How low can the lattice energy of rigid-ion GaSeCl be, over all crystal structures?

Ions are modelled as classical hard spheres with central point charges: Ga³⁺ of radius 0.6 Å, Se²⁻ of radius 2 Å and Cl⁻ of radius 1.8 Å. Two ions that don't overlap have the energy Z_i Z_j/r, with r in Å, so the unit is e²/(4πε₀ Å), about 14.4 eV. The radii only define a model, which needn't reproduce a real compound. Bound E₀, the infimum of the Ewald energy per formula unit over all periodic arrangements with the composition GaSeCl, at any density and with any cell.

Bounds are rounded outwards (lower ones down, upper ones up), and the separate crystals' energies up. Gaps come from the printed bounds, as does the final percentage saved, which is rounded up.

Onsager spreads each charge over its ion's surface. By Newton's theorem no pair energy changes, and the total with the self-energies Z²/(2R) is a nonnegative field energy. So E₀ ≥ −(9/0.6 + 4/2 + 1/1.8)/2 ≈ −(15 + 2 + 0.5556)/2 ≥ −8.78. Shells of like sign may overlap, since that only lowers their repulsion. So the cations' shells can grow by δ if the anions' shrink by δ. The best δ solves 9/(0.6 + δ)² = 4/(2 − δ)² + 1/(1.8 − δ)², and δ = 0.86 gives E₀ ≥ −(9/1.46 + 4/1.14 + 1/0.94)/2 ≈ −(6.1644 + 3.5088 + 1.0638)/2 ≥ −5.37.

The contact distances are Ga–Ga 1.2, Ga–Se 2.6, Ga–Cl 2.4, Se–Se 4, Se–Cl 3.8, Cl–Cl 3.6, and the radius ratios are 0.30 and 0.33. Each structure type (or its antitype) below has its free parameters tuned within a range and is shrunk until ions touch. Only the nearest shells are listed.
type | Se around Ga | Cl around Ga | touching, to 0.5% | volume (Å³) | E, at most
PbFCl (c/a = 1.4) | 4 at 2.94, 8 at 6.37 | 1 at 3.33, 4 at 4.37 | Se–Se, Se–Cl | 127 | −3.683
half-Heusler | 4 at 3.29, 12 at 6.30 | 4 at 3.29, 12 at 6.30 | Se–Cl | 110 | −3.560
The first is P4/nmm (origin choice 1) with a = 5.657 and c/a = 1.4, Ga at (0, 1/2, 0.1), Se at (0, 0, 0), Cl at (0, 1/2, 0.679). Separate crystals, (1/3) Ga₂Se₃ (corundum type, −8.945 each) + (1/3) GaCl₃ (ReO₃ type, −3.517 each), give −4.154, which is lower.
The PbFCl type lies 1.687 above the better smearing bound. No shells overlap in it, so all of that is field energy.

More generally, replace each pair energy by a smooth h_ij(r) that is no larger beyond contact. If the matrix of Fourier transforms ĥ_ij(k) is positive semidefinite, the sum of h over all pairs and self-pairs is a sum of squares over k, so E₀ ≥ −[h_GaGa(0) + h_SeSe(0) + h_ClCl(0)]/2. A semidefinite program takes h_ij as a Gaussian-smoothed pair energy plus a polynomial in r² times a Gaussian, and interval arithmetic verifies it. Its dual is the relaxed optimum, a set of neighbour shells (uncertified, and counted only above 0.02 neighbours) that no crystal need have. Gaps are relative to the best lattice energy found.
method | Se touching Ga | Cl touching Ga | h_GaGa(0), h_SeSe(0), h_ClCl(0) | lower bound | gap | seconds (per Gaussian width)
ionic radii | – | – | 15.000, 2.000, 0.556 | −8.78 | 111% | –
shifted radii | – | – | 6.164, 3.509, 1.064 | −5.37 | 29% | –
degree 3 | 4 | 1.93 | 4.41238, 3.57904, 1.06463 | −4.529 | 9.0% | 2.0
degree 7 | 3.46 | 1.89 | 4.4515, 3.3512, 1.0043 | −4.404 | 6.0% | 2.2
degree 15 | 3.39 | 1.88 | 4.4205, 3.3503, 1.0076 | −4.390 | 5.7% | 5.0
degree 23 | 3.39 | 1.88 | 4.420, 3.350, 1.008 | −4.389 | 5.7% | 7.9
So −4.389 ≤ E₀ ≤ −4.154.

nearest shells | relaxed optimum | PbFCl type
Ga around Ga | 9.87 at 4.62, 4.44 at 5.66 | 4 at 4.30, 4 at 5.66
Se around Ga | 3.39 at 2.60, 12.1 at 5.17 | 4 at 2.94, 8 at 6.37
Cl around Ga | 1.88 at 2.40, 7.26 at 4.97 | 1 at 3.33, 4 at 4.37
Se around Se | 8.31 at 4.00, 10.9 at 6.02 | 4 at 4.00, 4 at 5.66
Cl around Se | 7.29 at 3.80, 1.6 at 5.80 | 4 at 3.80, 4 at 6.08
Cl around Cl | 0.3 at 3.60, 8.33 at 5.59 | 4 at 4.90, 4 at 5.66
Without the hard cores between like charges, the bound falls to −4.803, and the optimum has Se–Se pairs at 3.04, Se–Cl pairs at 2.74 and Cl–Cl pairs at 2.44.

So forming GaSeCl from the separate crystals above can save at most 5.7% of their lattice energy.